Vibrational levels v = 0 to 6 of ²⁹Si¹⁵N

The ²Σ⁺ state of ²⁹Si¹⁵N, not rotating and with electron spin ignored, is modelled in cm⁻¹ on the whole line by

H = −6.822 d²/dx² + V, V = 48380y² + 3800y³ − 1200y⁴ − 5100y⁵ + 1000y⁶, y = 1 − e⁻ˣ < 1.

Here x = 2(r − 1.567) for a bond length r in Å, and the reduced mass 9.8837 u gives the kinetic coefficient K = 6.822. V was fitted to B3LYP/def2-TZVPP energies from 1.37 to 1.88 Å (rms error 5 cm⁻¹ about its unrounded minimum) and made to keep a single well outside that range; the rounded numbers define H.

Enclose the eigenvalues E₀ < … < E₆. Could a single Morse curve have these 7 levels? All claims are about this model, not about experiment.

Bounds, including derived ones and any figure marked "at least", are rounded outwards (lower ones down, upper ones up). Unless stated otherwise, widths and differences come from the printed numbers.

A lower bound on E₆ from a trial function needs one on E₇ first. The Morse curve M = 46870y² − 2 lies under V, since V − M ≈ 2 + 1510y² + 3800y³ − 1200y⁴ − 5100y⁵ + 1000y⁶ is never negative for y ≤ 1 (Sturm's theorem). Its levels, 1130.924(v + ½) − 6.822(v + ½)² − 2, are lower bounds by the min–max principle: E₀ ≥ 561.7, E₁ ≥ 1679.0, E₂ ≥ 2782.6, E₃ ≥ 3872.6, E₄ ≥ 4949.0, E₅ ≥ 6011.7, E₆ ≥ 7060.7 and E₇ ≥ 8096.1.

As trial functions take φ_v = exp(−(83.95 − v)x − 84.2e⁻ˣ) L_v^(167.9 − 2v)(168.4e⁻ˣ), with L a Laguerre polynomial. They are the eigenfunctions of a Morse curve close to 48366(y + 0.00297)², and their mean energies ε and variances σ² are rational. Kato's inequalities, ε − σ²/(β − ε) ≤ E_v ≤ ε + σ²/(ε − α) for E_(v−1) ≤ α < ε < β ≤ E_(v+1), pass each level's best bound so far to its neighbour. Going down, the first step is 7197.037 − 1213.7/(8096.1 − 7197.037) for E₆. Going up from E₀ ≤ 573.05, the first step is 1709.091 + 647.8/1136.041 for E₁.

v | ε | σ² | lower | upper
0 | 573.042 | 307.4 | 572.77 | 573.05
1 | 1709.091 | 647.8 | 1708.51 | 1709.67
2 | 2832.463 | 614.9 | 2831.90 | 2833.02
3 | 3943.049 | 490.0 | 3942.60 | 3943.50
4 | 5040.741 | 471.3 | 5040.30 | 5041.18
5 | 6125.437 | 688.1 | 6124.79 | 6126.08
6 | 7197.037 | 1213.7 | 7195.68 | 7198.18

Lehmann's method uses all functions at once: if (H − λ)(H − 8096.1) is negative on a j-dimensional space, at least j levels lie between λ and 8096.1, and as at most 7 lie below that, E_(7−j) > λ. Take exp(−(77.95 + k)x − 84.2e⁻ˣ) for k = 0, …, N − 1, which span φ₀ to φ₆ at N = 7. With Ritz values from above, the widths for some of the levels, in parts per million of the fundamental (1136 cm⁻¹), are as follows. The first row is the table above, and the others are taken before rounding. Only the first row's time includes optimizing the exponents.

functions | E₀ | E₁ | E₃ | E₄ | E₅ | E₆ | time
one each | 250 | 1000 | 790 | 770 | 1100 | 2200 | 800 ms
N = 7 | <0.001 | 0.011 | 19 | 100 | 230 | 940 | 9 ms
N = 11 | <0.001 | <0.001 | <0.001 | <0.001 | 0.0018 | 3.2 | 10 ms
N = 15 | <0.001 | <0.001 | <0.001 | <0.001 | <0.001 | <0.001 | 20 ms

For v = 2 and 3, ε is provably below E_v (by up to 0.064), so the mean alone would have been a false upper bound. The best of these enclosures for ²⁹Si¹⁵N, rounded outwards, are:

v | E_v | E_v − 2E_(v−1) + E_(v−2)
0 | [572.7823, 572.7824] | –
1 | [1709.0621, 1709.0622] | –
2 | [2832.5270, 2832.5271] | [−12.8151, −12.8147]
3 | [3943.1008, 3943.1009] | [−12.8913, −12.8909]
4 | [5040.7065, 5040.7066] | [−12.9683, −12.9679]
5 | [6125.2660, 6125.2661] | [−13.0464, −13.0460]
6 | [7196.7013, 7196.7014] | [−13.1244, −13.1240]

A Morse spectrum has equal second differences, so these levels are not one. Extrapolating it from the lowest three gives 15E₂ − 24E₁ + 10E₀ for v = 6. That lies in [7198.2352, 7198.2401], and is too high by at least 1.5 cm⁻¹.

Gaps and ratios use the printed bounds unless stated. Intermediate decimals and uncertified values are each rounded from full precision.